Raising a lower bound with T1 and T2 operators, a few at a time: one N=S bond of the molecule CN=S

The molecule CH₃NS (SMILES CN=S). Bond lengths in Å: N–S 1.55. We keep 4 electrons in 4 atom-centred combinations of RHF/def2-SVP orbitals, and freeze the other 28. They are 1 = sp(N→S), 2 = sp(S→N), 3 = p(N), 4 = p(S).

Let a_p and b_p remove an up and a down electron from orbital p, and E_pq = a_p†a_q + b_p†b_q. Then H = Σ h_pq E_pq + ½ Σ (pq|rs) (E_pq E_rs − δ_qr E_ps) is defined by these rounded integrals, with h_pq = h_qp and (pq|rs) = (qp|rs) = (rs|pq). Any others are set to zero. That can drop small repulsion integrals, apart from their mean field, which we add to h. With that and the rounding, this H is only a model of the active space. Energies are in millihartree.
h11 = −2406, h22 = −1775, h33 = −1921, h44 = −1554, h12 = −556, h34 = −132
(11|11) = 952, (11|22) = 485, (11|33) = 708, (11|44) = 361, (22|22) = 582, (22|33) = 376, (22|44) = 466, (33|33) = 713, (33|44) = 308, (44|44) = 477
(12|12) = 22, (13|13) = 79, (14|14) = 2, (23|23) = 6, (24|24) = 48, (34|34) = 6
(11|12) = 32, (11|34) = −3, (22|12) = 41, (22|34) = 10, (33|12) = 8, (33|34) = −13, (44|12) = 14, (44|34) = 3
(12|34) = 8, (13|14) = 4, (13|23) = 7, (13|24) = 19, (14|23) = 3, (14|24) = 2, (23|24) = 12

E₀ is the lowest energy of this finite-basis H for 4 electrons with total spin 0. ⟨H⟩ is linear in the moments γ_pq = ⟨E_pq⟩ and Γ(pq|rs) = ⟨E_pq E_rs⟩ − δ_qr γ_ps, the spin-free one- and two-electron reduced density matrices (RDMs). As H is real, we can take the state to be real, with γ_pq = γ_qp and Γ(pq|rs) = Γ(rs|pq) = Γ(qp|sr). Minimizing ⟨H⟩ over all values of the moments that meet a chosen set of necessary conditions is a semidefinite program, and gives a lower bound (the variational 2-RDM method, or bootstrap).

Our operators are the excitations E_pq, the triplet excitations M_pq = √6 b_p†a_q, the singlet pairs S_pq = b_q a_p + b_p a_q, the triplet pairs T_pq = √6 a_q a_p, the hole pairs S† and T†, and c_p = √2 a_p and c†. The square roots only clear fractions. Averaging a state over all directions of its spin leaves γ and Γ unchanged, so we always do so, for trial states too. Then γ and Γ determine the averages of our operators' products, through ⟨a_p†a_q⟩ = γ_pq/2, ⟨a_p†b_r†b_s a_q⟩ = [2Γ(pq|rs) + Γ(ps|rq)]/6 and ⟨a_p†a_r†a_s a_q⟩ = [Γ(pq|rs) − Γ(ps|rq)]/6, and the same with a and b exchanged.

The N-representability conditions that we impose are:
- Sum rules, two for the number of electrons and one for the total spin: Σ γ_pp = 4, Σ_r Γ(pq|rr) = 3γ_pq and Σ_r Γ(pr|rq) = 0.
- The square O†O has ⟨O†O⟩ ≥ 0 for every real combination O of the operators in a chosen basis, so that their moment matrix ⟨A†B⟩ is positive semidefinite. It has a block for each type of operator, and the constant 1 counts as type E. Complete blocks give the P (S, T), Q (S†, T†) and G (E, M) conditions.

For a cubic operator O, the three-body terms cancel in the anticommutator {O†, O} = O†O + OO†, which we take as its square. So ⟨{O†, O}⟩ ≥ 0 is one more condition on the same moments (Erdahl). Cubic operators in the basis get blocks of their own, with entries ⟨{A†, B}⟩. The blocks Ec and Ma hold the products E_pq c_r (spin 1/2) and M_pq a_r (spin 3/2), and if complete they give the T2 condition. Sc and Ta hold S_pq c_r (spin 1/2) and T_pq a_r (spin 3/2), and give T1. Not all are independent, as S_pq c_r + S_qr c_p + S_rp c_q = 0. As in the T2′ condition, block Ec can also take linear operators L′ and L″, through ⟨(O + L′)†(O + L′) + (O + L″)(O + L″)†⟩ ≥ 0. We still write this as ⟨{O†, O}⟩, counting L′ and L″ among O's terms and marking them, as in c1′ and c1″.

This H is small enough to diagonalize, so we do that first. To make a trial state, we take the main kets of the exact lowest state, and optimize and round their amplitudes. This trial state, which we don't normalize, gives an upper bound. In its kets, pq creates the singlet pair a_p†b_q† + a_q†b_p†, and pp creates a_p†b_p†.
ψ = 200|11 34⟩ + 191|12 34⟩ + 168|11 44⟩ + 127|22 34⟩ + 116|12 44⟩ + 115|12 33⟩ + 103|22 33⟩ + 99|11 33⟩ + 60|22 44⟩ + 15|13 24⟩ − 12|11 22⟩ − 6|33 44⟩
Its energy is U ≈ −6064.820, and its correlation energy, counted from the determinant of its most occupied natural orbitals, is 60. The orbitals hold 1.20, 0.80, 0.97 and 1.03 electrons. By the gap we mean U minus the lower bound, and by a gain or loss a rise or fall of the lower bound. We also use E₀ to judge our progress and decide when to stop.

We start with every linear and quadratic operator in the basis. The bound is then −6066.411.

At each step we look for single operators or small groups that would rule out the current minimizer, and shortlist them, mainly by cheap estimates that use ψ. We try each candidate by solving again, and keep the one that raises the bound most per operator. Those that we show or work through are picked afterwards: the winner, and a sample that favours large gains and violations. Choices are made before rounding, and ties or very near ties are broken arbitrarily. Gains, losses and computed bounds follow from the rounded gaps, so a very small gain or loss shows as zero. Moments, matrix entries, weights and other diagnostics are each rounded from unrounded values, so they can disagree in the last digits, or show as zero when small. Numbers are computed in floating point unless they are called proved. Proved bounds are rounded outwards, and the windows between them come from the printed numbers, as do percentages. By the minimizer we mean the optimal moments, taken near their analytic centre if they aren't unique.

The dual solution is a certificate: it writes ⟨H⟩ as the bound plus nonnegative terms, such as weighted squares. A term's slack is its value in ψ, so the slacks add up to the gap and show where the bound, or ψ, falls short. In a tight certificate, an operator's square can therefore have a large weight only if the operator nearly annihilates ψ. A certificate's split into squares isn't unique, so squares that we quote in different places can come from different splits. If a square averages to −v at the minimizer, forcing it up to zero should raise the bound by about kv²/2, where k is its stiffness. A new operator often gains more than that, since it allows other squares too. One extra solve gives the stiffness of every square: 1/k = gᵀ(∇²Φ)⁻¹g, where g is the gradient of that average with respect to the independent moments, and Φ = −μ Σ log det is the interior-point solver's barrier, summed over the blocks and scalar inequalities, at the central path's point with μ = gap/200.

Step 1. The gap is 1.591. We try 22 candidates, and show 12.
Terms with most slack, taking at most one from each block: the square of E44 + 0.78 E22 + 0.3 E12 − 1.75 + … with weight 302 has 0.69.
(a) The minimizer has Γ(33|33) = 0.256 (0.265 in ψ). For A = S33c2, B = S34c1 and C = S33c1,
⟨{A†, A}⟩ = 8 − 4γ22 − 8γ33 + 4Γ(22|33) + 4Γ(33|33) = 1.448
⟨{A†, B}⟩ = 2Γ(12|43) = 1.976, ⟨{B†, B}⟩ = 4 − 2γ11 − 2γ33 − 2γ44 + Γ(11|33) + Γ(11|44) + 2Γ(33|44) + 2Γ(34|43) = 2.835
⟨{A†, C}⟩ = −4γ12 + 4Γ(12|33) = −0.081, ⟨{B†, C}⟩ = −4γ34 + 2Γ(11|34) + 4Γ(33|34) = 0.278, ⟨{C†, C}⟩ = 8 − 4γ11 − 8γ33 + 4Γ(11|33) + 4Γ(33|33) = 0.87
So O = A − 0.7B + 0.3C has ⟨{O†, O}⟩ = −0.016, against 0.0047 in ψ.
Adding S33c1, S33c2 and S34c1 would give the enlarged matrix the lowest eigenvalue −0.011, whose eigenvector's square has stiffness 3500, which suggests a gain of 0.21. They gain 0.274, though none of them helps alone.
(b) The minimizer has Γ(33|33) = 0.256 (0.265 in ψ). For A = S33c2, B = S14c3, C = S44c2 and D = S33c1,
⟨{A†, A}⟩ = 8 − 4γ22 − 8γ33 + 4Γ(22|33) + 4Γ(33|33) = 1.448
⟨{A†, B}⟩ = −2Γ(12|43) − 2Γ(13|42) = −1.061, ⟨{B†, B}⟩ = 4 − 2γ11 − 2γ33 − 2γ44 + Γ(11|33) + 2Γ(11|44) + 2Γ(14|41) + Γ(33|44) = 0.813
⟨{A†, C}⟩ = 4Γ(34|34) = 1.100, ⟨{B†, C}⟩ = 2Γ(14|32) = −0.787, ⟨{C†, C}⟩ = 8 − 4γ22 − 8γ44 + 4Γ(22|44) + 4Γ(44|44) = 0.87
⟨{A†, D}⟩ = −4γ12 + 4Γ(12|33) = −0.081, ⟨{B†, D}⟩ = 2γ34 − 2Γ(11|34) − 2Γ(13|41) − 2Γ(33|34) = −0.139, ⟨{C†, D}⟩ = 0, ⟨{D†, D}⟩ = 8 − 4γ11 − 8γ33 + 4Γ(11|33) + 4Γ(33|33) = 0.87
So O = A + 0.9B − 0.4C + 0.2D has ⟨{O†, O}⟩ = −0.025, against 0.0056 in ψ.
Adding S14c3, S33c1, S33c2 and S44c2 would give eigenvalue −0.014 and stiffness 1800, so we expect 0.18. They gain 0.497.
Gains from other candidates: E13c4, E14c3, E23c3 and E24c3 → 0.089; M11a2 and M13a4 → 0.088; M11a3, M12a4 and M43a4 → 0.113; M31a2 and M33a4 → 0.078; M31a4, M32a4, M41a3 and M42a4 → 0.455; M31a4, M32a4 and M42a4 → 0.264; M41a2 and M43a4 → 0.077; S11c3, S13c2, S14c2 and S22c3 → 0.179; S11c3, S14c2 and S24c1 → 0.113; S14c3, S33c1 and S33c2 → 0.141.
We keep S14c3, S33c1, S33c2 and S44c2. To see why S14c3 and S33c2 go together, note that (S14c3)†|12 34⟩ = −0.5 (S33c2)†|11 44⟩ and (S14c3)†|13 24⟩ = −0.5 (S33c2)†|11 44⟩. In ψ, |12 34⟩, |13 24⟩ and |11 44⟩ have amplitudes 191, 15 and 168, so they cancel in the adjoint of S14c3 + 0.61 S33c2. Its square averages to 0.058 in ψ, against 0.80 for S14c3 alone. The new certificate has S33c2 in the square of S14c3 + 0.95 S33c2 − 0.29 S44c2 + 0.23 S33c1, with weight 36.

Step 2. The gap is 1.094. We try 23 candidates, and show 11.
Slack in each block or other part of the certificate, leaving out any that rounds to zero: E 0.71, M 0.16, S 0.06, S† 0.06, T 0.04, T† 0.04, Sc 0.02.
(a) The minimizer has Γ(33|33) = 0.259 (0.265 in ψ). For A = S13c4, B = S33c2 and C = S33c1,
⟨{A†, A}⟩ = 4 − 2γ11 − 2γ33 − 2γ44 + 2Γ(11|33) + Γ(11|44) + 2Γ(13|31) + Γ(33|44) = 0.6194
⟨{A†, B}⟩ = 2Γ(13|42) = −0.9221, ⟨{B†, B}⟩ = 8 − 4γ22 − 8γ33 + 4Γ(22|33) + 4Γ(33|33) = 1.4534
⟨{A†, C}⟩ = 2γ34 + 2Γ(13|41) − 2Γ(33|34) = −0.1316, ⟨{B†, C}⟩ = −4γ12 + 4Γ(12|33) = −0.0726, ⟨{C†, C}⟩ = 8 − 4γ11 − 8γ33 + 4Γ(11|33) + 4Γ(33|33) = 0.885
So O = A + 0.64B + 0.2C has ⟨{O†, O}⟩ = −0.0014, against 0.0030 in ψ.
Adding S13c4 would give eigenvalue −0.0026 and stiffness 18000, so we expect 0.061. It gains 0.089.
(b) The minimizer has Γ(11|11) = 0.663 (0.669 in ψ) and Γ(14|14) = −0.003 (−0.007 in ψ; coefficient 2 in ⟨H⟩, counting every term with this moment). For A = S11c2, B = S44c2, C = S33c2 and D = S33c1,
⟨{A†, A}⟩ = 8 − 8γ11 − 4γ22 + 4Γ(11|11) + 4Γ(11|22) = 0.0007
⟨{A†, B}⟩ = 4Γ(14|14) = −0.0104, ⟨{B†, B}⟩ = 8 − 4γ22 − 8γ44 + 4Γ(22|44) + 4Γ(44|44) = 0.884
⟨{A†, C}⟩ = 4Γ(13|13) = −0.0323, ⟨{B†, C}⟩ = 4Γ(34|34) = 1.099, ⟨{C†, C}⟩ = 8 − 4γ22 − 8γ33 + 4Γ(22|33) + 4Γ(33|33) = 1.453
⟨{A†, D}⟩ = −4Γ(13|23) = −0.025, ⟨{B†, D}⟩ = 0, ⟨{C†, D}⟩ = −4γ12 + 4Γ(12|33) = −0.07, ⟨{D†, D}⟩ = 8 − 4γ11 − 8γ33 + 4Γ(11|33) + 4Γ(33|33) = 0.89
So O = A − 0.3B + 0.23C + 0.05D has ⟨{O†, O}⟩ = −0.0050, against 0.0031 in ψ.
Adding S11c2 would give eigenvalue −0.0067 and stiffness 3600, so we expect 0.081. It gains 0.110.
Gains from other candidates: M12a3, M21a3 and M41a2 → 0.089; M12a4, M22a3 and M41a2 → 0.103; M41a2 and M43a4 → 0.098; S11c3, S22c3 and S44c3 → 0.089; S11c4, S22c4 and S44c3 → 0.089; S12c4 and S44c3 → 0.049; S22c1 → 0.028; S34c1 → 0.089; S44c3 → 0.015.
We keep S11c2, which takes three electrons from sp(N→S) and sp(S→N). The new certificate has S11c2 in the square of S11c2 + 0.28 S33c2 + 0.19 S14c3 − 0.16 S44c2 + …, with weight 37.

Step 3. The gap is 0.984. We try 22 candidates, and show 10.
Terms with most slack: the square of E22 + 0.69 E44 + 0.68 E12 − 1.34 + … with weight 295 has 0.33; the square of S34 − 0.9 S44 + 0.76 S12 − 0.7 S33 + … with weight 28 has 0.07.
(a) The minimizer has Γ(34|43) = 0.704 (0.697 in ψ; coefficient 6 in ⟨H⟩) and Γ(33|44) = 0.706 (0.701 in ψ). For A = M33a4, B = M11a4 and C = M12a3,
⟨{A†, A}⟩ = 3γ33 − 3Γ(33|33) − Γ(33|44) − 2Γ(34|43) = 0.0038
⟨{A†, B}⟩ = −Γ(11|33) − 2Γ(13|31) = 0.091, ⟨{B†, B}⟩ = 3γ11 − 3Γ(11|11) − Γ(11|44) − 2Γ(14|41) = 1.52
⟨{A†, C}⟩ = Γ(12|43) + 2Γ(13|42) = 0.066, ⟨{B†, C}⟩ = Γ(12|43) − Γ(13|42) = 1.45, ⟨{C†, C}⟩ = 3γ11 − 2Γ(11|22) − 2Γ(11|33) − Γ(12|21) − Γ(13|31) + Γ(22|33) − Γ(23|32) = 1.60
So O = A − 0.15B + 0.1C has ⟨{O†, O}⟩ = −0.0036, against 0.0010 in ψ.
Adding M11a4, M12a3 and M33a4 would give eigenvalue −0.0035 and stiffness 32000, so we expect 0.20. They gain 0.133, though none of them helps alone.
(b) The minimizer has Γ(34|43) = 0.704 (0.697 in ψ; coefficient 6 in ⟨H⟩) and Γ(14|32) = −0.396 (−0.399 in ψ; coefficient 6 in ⟨H⟩). For A = S13c4, B = S14c3, C = S44c2 and D = S33c1,
⟨{A†, A}⟩ = 4 − 2γ11 − 2γ33 − 2γ44 + 2Γ(11|33) + Γ(11|44) + 2Γ(13|31) + Γ(33|44) = 0.6148
⟨{A†, B}⟩ = −2 + γ11 + γ33 + γ44 − Γ(11|33) − Γ(11|44) − Γ(13|31) − Γ(14|41) + Γ(34|43) = 0.7012, ⟨{B†, B}⟩ = 4 − 2γ11 − 2γ33 − 2γ44 + Γ(11|33) + 2Γ(11|44) + 2Γ(14|41) + Γ(33|44) = 0.8022
⟨{A†, C}⟩ = −2Γ(12|34) − 2Γ(14|32) = −0.7132, ⟨{B†, C}⟩ = 2Γ(14|32) = −0.7913, ⟨{C†, C}⟩ = 8 − 4γ22 − 8γ44 + 4Γ(22|44) + 4Γ(44|44) = 0.886
⟨{A†, D}⟩ = 2γ34 + 2Γ(13|41) − 2Γ(33|34) = −0.133, ⟨{B†, D}⟩ = 2γ34 − 2Γ(11|34) − 2Γ(13|41) − 2Γ(33|34) = −0.136, ⟨{C†, D}⟩ = 0, ⟨{D†, D}⟩ = 8 − 4γ11 − 8γ33 + 4Γ(11|33) + 4Γ(33|33) = 0.89
So O = A − 0.6B + 0.3C + 0.06D has ⟨{O†, O}⟩ = −0.0041, against 0.0019 in ψ.
Adding S13c4 would give eigenvalue −0.0037 and stiffness 30000, so we expect 0.21. It gains 0.222.
Gains from other candidates: M21a2 and M23a4 → 0.086; M23a4 → 0.001; S22c1 → 0.019; S22c1, S23c4 and S44c1 → 0.257; S22c1 and S44c1 → 0.235; S24c3 → 0.021; S34c1 → 0.222; S34c2 → 0.014.
We keep S13c4, which takes three electrons from sp(N→S), p(N) and p(S). Note that S13c4|11 34⟩ = S14c3|11 34⟩. So this ket of ψ is annihilated by S13c4 − S14c3. Its square averages to 0.023 in ψ, against 0.61 for S13c4 alone. The new certificate has S13c4 in the square of S13c4 − 0.85 S14c3 + 0.64 S11c2 + 0.24 S44c2 + …, with weight 43, and its cross terms with S13c4 supply 73 of the coefficient 79 of Γ(13|31) in ⟨H⟩.

Step 4. The gap is 0.762. We try 21 candidates, and show 10.
add | lowest eigenvector of the enlarged matrix | eigenvalue −v | eigenvector's square in ψ | k | kv²/2 | gain
M12a3, M22a4, M33a4 | M33a4 + 0.1 M22a4 + 0.07 M12a3 | −0.0011 | 0.00076 | 52000 | 0.031 | 0.031
M23a4, M32a4, M42a3 | 0.9 M23a4 + 0.3 M32a4 + 0.3 M42a3 | −0.0051 | 0.0012 | 8700 | 0.11 | 0.126
M31a3, M32a3, M42a3 | 0.8 M42a3 + 0.6 M31a3 − 0.1 M32a3 | −0.00064 | 0.0012 | 8200 | 0.002 | 0.001
S22c1, S23c4, S44c1 | 0.6 S22c1 + 0.5 S44c1 + 0.4 S13c4 − 0.3 S33c1 + … | −0.011 | 0.0010 | 3300 | 0.20 | 0.283
S22c1, S34c2, S44c1 | 0.6 S22c1 + 0.6 S44c1 + 0.4 S13c4 − 0.2 S34c2 + … | −0.012 | 0.0009 | 3100 | 0.22 | 0.271
S22c1, S44c1 | 0.7 S22c1 + 0.4 S13c4 − 0.3 S33c1 + 0.3 S44c1 + … | −0.0092 | 0.0021 | 3500 | 0.15 | 0.261
S23c4 | 0.8 S13c4 − 0.4 S11c2 − 0.2 S14c3 − 0.2 S23c4 + … | −0.0023 | 0.00084 | 44000 | 0.12 | 0.112
S24c3 | 0.7 S13c4 + 0.6 S33c2 − 0.3 S24c3 − 0.2 S11c2 + … | −0.0038 | 0.0015 | 7200 | 0.052 | 0.143
S34c2, S44c1 | 0.6 S13c4 + 0.6 S44c1 − 0.3 S34c2 − 0.3 S14c3 + … | −0.0071 | 0.00075 | 4200 | 0.11 | 0.187
S44c1 | 0.9 S13c4 + 0.3 S33c2 − 0.2 S11c2 + 0.2 S44c1 + … | −0.0043 | 0.0019 | 8300 | 0.077 | 0.165
We keep S44c1, which takes three electrons from sp(N→S) and p(S).

Step 5. The gap is 0.597. We try 16 candidates, and show 9.
Terms with most slack: the square of E22 + 0.82 E12 + 0.72 E44 − 1.14 + … with weight 222 has 0.29; the square of S12 − 0.78 S22 − 0.42 S11 − 0.15 S44 + … with weight 65 has 0.08.
(a) The minimizer has Γ(24|24) = −0.0167 (−0.0149 in ψ; coefficient 48 in ⟨H⟩). For A = S22c1, B = S33c1 and C = S44c1,
⟨{A†, A}⟩ = 8 − 4γ11 − 8γ22 + 4Γ(11|22) + 4Γ(22|22) = 0.0032
⟨{A†, B}⟩ = 4Γ(23|23) = −0.030, ⟨{B†, B}⟩ = 8 − 4γ11 − 8γ33 + 4Γ(11|33) + 4Γ(33|33) = 0.894
⟨{A†, C}⟩ = 4Γ(24|24) = −0.067, ⟨{B†, C}⟩ = 4Γ(34|34) = 1.118, ⟨{C†, C}⟩ = 8 − 4γ11 − 8γ44 + 4Γ(11|44) + 4Γ(44|44) = 1.49
So O = A − 0.3B + 0.27C has ⟨{O†, O}⟩ = −0.0070, against 0.0012 in ψ.
Adding S22c1 would give eigenvalue −0.0071 and stiffness 3500, so we expect 0.088. It gains 0.096.
(b) The minimizer has Γ(24|42) = −0.419 (−0.424 in ψ; coefficient 48 in ⟨H⟩) and Γ(24|24) = −0.0167 (−0.0149 in ψ; coefficient 48 in ⟨H⟩). For A = M23a4, B = M32a4 and C = M42a3,
⟨{A†, A}⟩ = 3γ22 − 2Γ(22|33) − 2Γ(22|44) − Γ(23|32) − Γ(24|42) + Γ(33|44) − Γ(34|43) = 0.0024
⟨{A†, B}⟩ = −3Γ(23|23) = 0.022, ⟨{B†, B}⟩ = 3γ33 − 2Γ(22|33) + Γ(22|44) − Γ(23|32) − Γ(24|42) − 2Γ(33|44) − Γ(34|43) = 0.670
⟨{A†, C}⟩ = 3Γ(24|24) = −0.050, ⟨{B†, C}⟩ = −3Γ(34|34) = −0.839, ⟨{C†, C}⟩ = 3γ44 + Γ(22|33) − 2Γ(22|44) − Γ(23|32) − Γ(24|42) − 2Γ(33|44) − Γ(34|43) = 1.118
So O = A + 0.3B + 0.27C has ⟨{O†, O}⟩ = −0.0055, against 0.00088 in ψ.
Adding M23a4, M32a4 and M42a3 would give eigenvalue −0.0045 and stiffness 5200, so we expect 0.053. They gain 0.037, though none of them helps alone.
(c) The minimizer has Γ(24|42) = −0.419 (−0.424 in ψ; coefficient 48 in ⟨H⟩). For A = M41a2 and B = M22a3,
⟨{A†, A}⟩ = 3γ44 + Γ(11|22) − 2Γ(11|44) − Γ(12|21) − Γ(14|41) − 2Γ(22|44) − Γ(24|42) = 0.0011
⟨{A†, B}⟩ = 2Γ(13|24) + Γ(14|23) = 0.057, ⟨{B†, B}⟩ = 3γ22 − 3Γ(22|22) − Γ(22|33) − 2Γ(23|32) = 1.51
So O = A − 0.04B has ⟨{O†, O}⟩ = −0.0010, against 0.0012 in ψ.
Adding M22a3 and M41a2 would give eigenvalue −0.0010 and stiffness 8400, so we expect 0.004. They gain 0.003, though neither helps alone.
Gains from other candidates: M11a3 and M41a2 → 0.003; M12a4, M21a4 and M41a2 → 0.003; M21a4 and M41a2 → 0.001; M23a4, M31a3 and M32a4 → 0.001; S23c4 → 0.033; S34c2 → 0.022.
We keep S22c1, which takes three electrons from sp(N→S) and sp(S→N).

Step 6. The gap is 0.501. We try 9 candidates, and show 3.
Slack by part: E 0.29, M 0.08, S 0.06, S† 0.05, Sc 0.02.
Gains from some candidates: S23c4 → 0.022; S24c3 → 0.020; S34c2 → 0.010.
A larger group can help where its members can't. So when progress is slow, we may also add many of a block's operators at once, and repeatedly drop those that the certificate needs least. Of the groups along the way that are small enough for one step (never over 14) and keep over 15% of the gain that the pruning starts with, we take the one that gains most per operator. Blocks that are hardly violated or lack fewer than four operators are left out. A dash means that the operators added gain too little to be worth pruning, or that pruning left no such group. In block Ec the pruning starts from only 64 of the missing operators.
block | lowest eigenvalue if complete | missing operators | gain from all | group left by pruning | its gain | per operator
Ec | −0.0044 | 72 | 0.487 | – | – | –
Ma | −0.0013 | 24 | 0.063 | M11a4, M12a3, M12a4, M21a3, M21a4, M22a3, M33a4, M41a2, M43a4 | 0.037 | 0.0041
Sc | −0.0017 | 16 | 0.063 | S23c4, S24c3 | 0.055 | 0.028
We keep S23c4 and S24c3.

Step 7. The gap is 0.446. We try 2 candidates.
Gains from some candidates: M12a3, M12a4, M21a4, M22a3 and M33a4 → 0.001; S11c3, S11c4, S22c3, S23c1 and S24c1 → 0.000.
We again add many operators at once and prune them. In block Ec the pruning starts from only 64 of the missing operators.
block | lowest eigenvalue if complete | missing operators | gain from all | group left by pruning | its gain | per operator
Ec | −0.0048 | 72 | 0.432 | E11c3, E11c4, E12c3, E21c3, E21c4, E22c3, E22c4, E23c1, E32c1, E32c2, E33c4, E41c2, E42c2, c4′ | 0.079 | 0.0056
Ma | −0.00054 | 24 | 0.008 | – | – | –
Sc | −0.00059 | 14 | 0.008 | – | – | –
We keep E11c3, E11c4, E12c3, E21c3, E21c4, E22c3, E22c4, E23c1, E32c1, E32c2, E33c4, E41c2, E42c2 and c4′.

Step 8. The gap is 0.367. We try 29 candidates, and show 6.
add | eigenvector | −v | in ψ | k | kv²/2 | gain
E14c1 | 0.8 c4′ − 0.5 E33c4 − 0.3 E11c3 − 0.017 E14c1 + … | −0.000087 | 0.00024 | 4900000 | 0.019 | 0.010
E14c2, E43c4, E44c3 | 0.7 c4′ − 0.5 E44c3 − 0.5 E33c4 + 0.2 E43c4 + … | −0.00078 | 0.00027 | 110000 | 0.033 | 0.048
E43c3 | 0.8 c4′ − 0.5 E33c4 − 0.3 E11c3 + 0.08 E43c3 + … | −0.000028 | 0.00024 | 1600000 | 0.001 | 0.002
E43c3, E44c3 | 0.7 E33c4 − 0.5 c4′ + 0.4 E43c3 − 0.3 E11c4 + … | −0.00055 | 0.00038 | 83000 | 0.013 | 0.032
E43c4 | 0.7 c4′ − 0.5 E33c4 − 0.3 E11c3 − 0.011 E43c4 + … | −0.00019 | 0.00020 | 1400000 | 0.025 | 0.019
E44c3 | 0.8 c4′ − 0.5 E33c4 − 0.3 E11c3 − 0.04 E44c3 + … | −0.00023 | 0.00021 | 1200000 | 0.032 | 0.023
We keep E44c3, which takes two electrons from p(N) and p(S) and puts one into p(S).

Step 9. The gap is 0.344. We try 26 candidates, and show 9.
Slack by part: E 0.205, M 0.003, S† 0.102, Ec 0.024, Sc 0.010.
add | eigenvector | −v | in ψ | k | kv²/2 | gain
E14c1 | 0.8 c4′ − 0.5 E33c4 − 0.3 E11c3 − 0.018 E14c1 + … | −0.000089 | 0.000078 | 6100000 | 0.024 | 0.011
E14c2, E43c3, E43c4 | 0.6 E33c4 − 0.5 c4′ + 0.5 E44c3 + 0.3 E43c3 + … | −0.00083 | 0.00026 | 110000 | 0.038 | 0.048
E14c2, E43c4 | 0.7 c4′ − 0.5 E44c3 − 0.4 E33c4 + 0.2 E43c4 + … | −0.00054 | 0.00028 | 110000 | 0.016 | 0.025
E24c2 | 0.8 c4′ − 0.5 E33c4 − 0.3 E11c3 + 0.022 E24c2 + … | −0.000095 | 0.000073 | 6000000 | 0.027 | 0.011
E31c2 | 0.7 c4′ − 0.5 E33c4 − 0.3 E11c3 + 0.1 E31c2 + … | −0.000047 | 0.00014 | 6000000 | 0.007 | 0.005
E41c1 | 0.7 c4′ − 0.5 E33c4 − 0.3 E11c3 + 0.2 E41c1 + … | −0.000093 | 0.00012 | 3400000 | 0.015 | 0.011
E42c1 | 0.7 c4′ − 0.5 E33c4 − 0.3 E11c3 + 0.2 E42c1 + … | −0.000090 | 0.00013 | 5100000 | 0.021 | 0.011
E43c3 | 0.7 E33c4 − 0.5 c4′ + 0.4 E43c3 − 0.3 E11c4 + … | −0.00030 | 0.00038 | 80000 | 0.004 | 0.009
E43c3, E43c4 | 0.6 E33c4 − 0.5 c4′ + 0.4 E44c3 + 0.4 E43c3 + … | −0.00052 | 0.00052 | 79000 | 0.011 | 0.018
We keep E14c2, E43c3 and E43c4. The new certificate has E43c4 in the square of c4′ − 0.85 E33c4 − 0.59 E44c3 + 0.17 E43c4 + …, with weight 49.

Step 10. The gap is 0.296. We try 29 candidates, and show 6.
Terms with most slack: the square of E22 + 0.84 E12 − 0.6 E11 − 0.85 + … with weight 232 has 0.18; the square of S24 + 0.81 S13 − 0.8 S23 − 0.71 S14 with weight 34 has 0.038.
Gains from some candidates: E24c2 and E31c2 → 0.017; E24c2, E31c2 and E34c3 → 0.019; E24c2 and E34c3 → 0.008; E33c3 → 0.001; E44c4 → 0.006; c4″ → 0.006.
We again try pruning whole blocks.
block | lowest eigenvalue if complete | missing operators | gain from all | group left by pruning | its gain | per operator
Ec | −0.0017 | 54 | 0.282 | E11c2, E12c2, E21c1, E22c1, E23c3, E34c1, E42c4, E44c2, c1′, c2′, c1″, c2″ | 0.104 | 0.0087
Ma | −0.00093 | 24 | 0.026 | M11a4, M12a3, M21a3, M21a4, M22a3, M33a4, M43a4 | 0.023 | 0.0033
Sc | −0.0011 | 14 | 0.026 | S11c4, S13c2, S14c2, S22c3, S22c4, S23c1, S24c1 | 0.023 | 0.0033
We keep E24c2 and E31c2.

Step 11. The gap is 0.279. We try 23 candidates, and show 6.
add | eigenvector | −v | in ψ | k | kv²/2 | gain
E12c4 | 0.5 E44c3 − 0.4 E31c2 + 0.4 E33c4 − 0.05 E12c4 + … | −0.00011 | 0.00015 | 400000 | 0.002 | 0.008
E33c3 | 0.6 E44c3 − 0.4 E22c3 − 0.4 E11c3 + 0.2 E33c3 + … | −0.000087 | 0.000089 | 260000 | 0.001 | 0.001
E34c4 | 0.6 c4′ − 0.5 E33c4 + 0.4 E34c4 − 0.2 E22c3 + … | −0.00026 | 0.00019 | 120000 | 0.004 | 0.009
E34c4, c3″ | 0.5 E33c4 − 0.5 c4′ − 0.4 E34c4 + 0.4 c3″ + … | −0.00040 | 0.00017 | 71000 | 0.006 | 0.009
E41c1 | 0.4 E43c3 − 0.4 E11c3 − 0.4 E22c3 + 0.2 E41c1 + … | −0.000067 | 0.00012 | 310000 | 0.001 | 0.002
c3″ | 0.4 E22c3 + 0.4 E11c3 − 0.4 E43c3 − 0.3 c3″ + … | −0.00013 | 0.00012 | 170000 | 0.001 | 0.002
We keep E34c4, which takes two electrons from p(S) and puts one into p(N).

Step 12. The gap is 0.270. We try 16 candidates, and show 7.
Gains from some candidates: E12c4 → 0.003; E31c1 → 0.003; E33c3 → 0.001; E34c3 → 0.000; E41c1 → 0.001; E44c4 → 0.001; c4″ → 0.001.
We again try pruning whole blocks.
block | lowest eigenvalue if complete | missing operators | gain from all | group left by pruning | its gain | per operator
Ec | −0.0016 | 51 | 0.256 | E12c2, E14c4, E21c1, E21c2, E31c3, E33c1, E42c4, E43c2, E44c2, c2′, c1″, c2″ | 0.072 | 0.0060
Ma | −0.00078 | 24 | 0.014 | M11a4, M12a3, M12a4, M21a4, M22a3, M33a4, M41a2, M43a4 | 0.012 | 0.0015
Sc | −0.00087 | 14 | 0.014 | S11c3, S11c4, S13c2, S14c2, S22c3, S23c1, S24c1, S44c3 | 0.012 | 0.0015
We keep E12c2, E14c4, E21c1, E21c2, E31c3, E33c1, E42c4, E43c2, E44c2, c2′, c1″ and c2″.

With 43 operators added, the bound is −6065.018 and the gap is 0.198. We stop here to keep the program small.

To judge what completing one block would gain, we can add up kv²/2 over the negative eigenvectors that it would have at the last minimizer:
block | lowest eigenvalue | Σ kv²/2 | gain
Ec | −0.0019 | 0.15 | 0.184
Ma | −0.0021 | 0.038 | 0.034
Sc | −0.0025 | 0.037 | 0.034
Ta | 0 | 0 | 0.000
Completing every cubic block would leave a gap of 0.014.

The sum-of-squares certificate for the conditions that we chose, rounded to rational numbers and verified in exact arithmetic, proves E₀ ≥ −6065.018. These are some of its main squares:
weight | operator | slack
149 | E22 + 0.83 E12 − 0.57 E11 − 0.86 + … | 0.117
488 | c1″ + 0.71 c2″ + 0.28 c2′ − 0.16 E33c1 + … | 0.030
80 | c4′ − 0.64 E33c4 − 0.31 E11c3 − 0.29 E22c3 + … | 0.008
19 | S13c4 + 0.5 S24c3 − 0.37 S22c1 − 0.31 S14c3 + … | 0.001
11 | S24c3 + 0.7 S22c1 − 0.63 S23c4 − 0.36 S33c2 + … | 0.0002
6.8 | E43c3 − 0.99 E31c2 + 0.9 E44c3 + 0.8 E33c4 + … | 0.006
The operator E12 − 0.8 E11 takes an electron from the antibonding combination of sp(S→N) and sp(N→S), φ2 − 0.8φ1 (where φ_p is orbital p), which holds only 0.019 electrons. So its square averages to only 0.044 in ψ, against 1.3 for E12 alone.
Note that (S24c3)†|11 34⟩ = (S23c4)†|11 34⟩. So this ket of ψ is annihilated by the adjoint of S24c3 − S23c4. Its square averages to 0.023 in ψ, against 0.61 for S24c3 alone.

With the trial state, we have proved −6065.018 ≤ E₀ ≤ −6064.820, a window of 0.198, or 0.33% of ψ's correlation energy. Our earlier diagonalization gave E₀ ≈ −6064.826, so the lower bound is off by 0.192 and the upper by 0.006.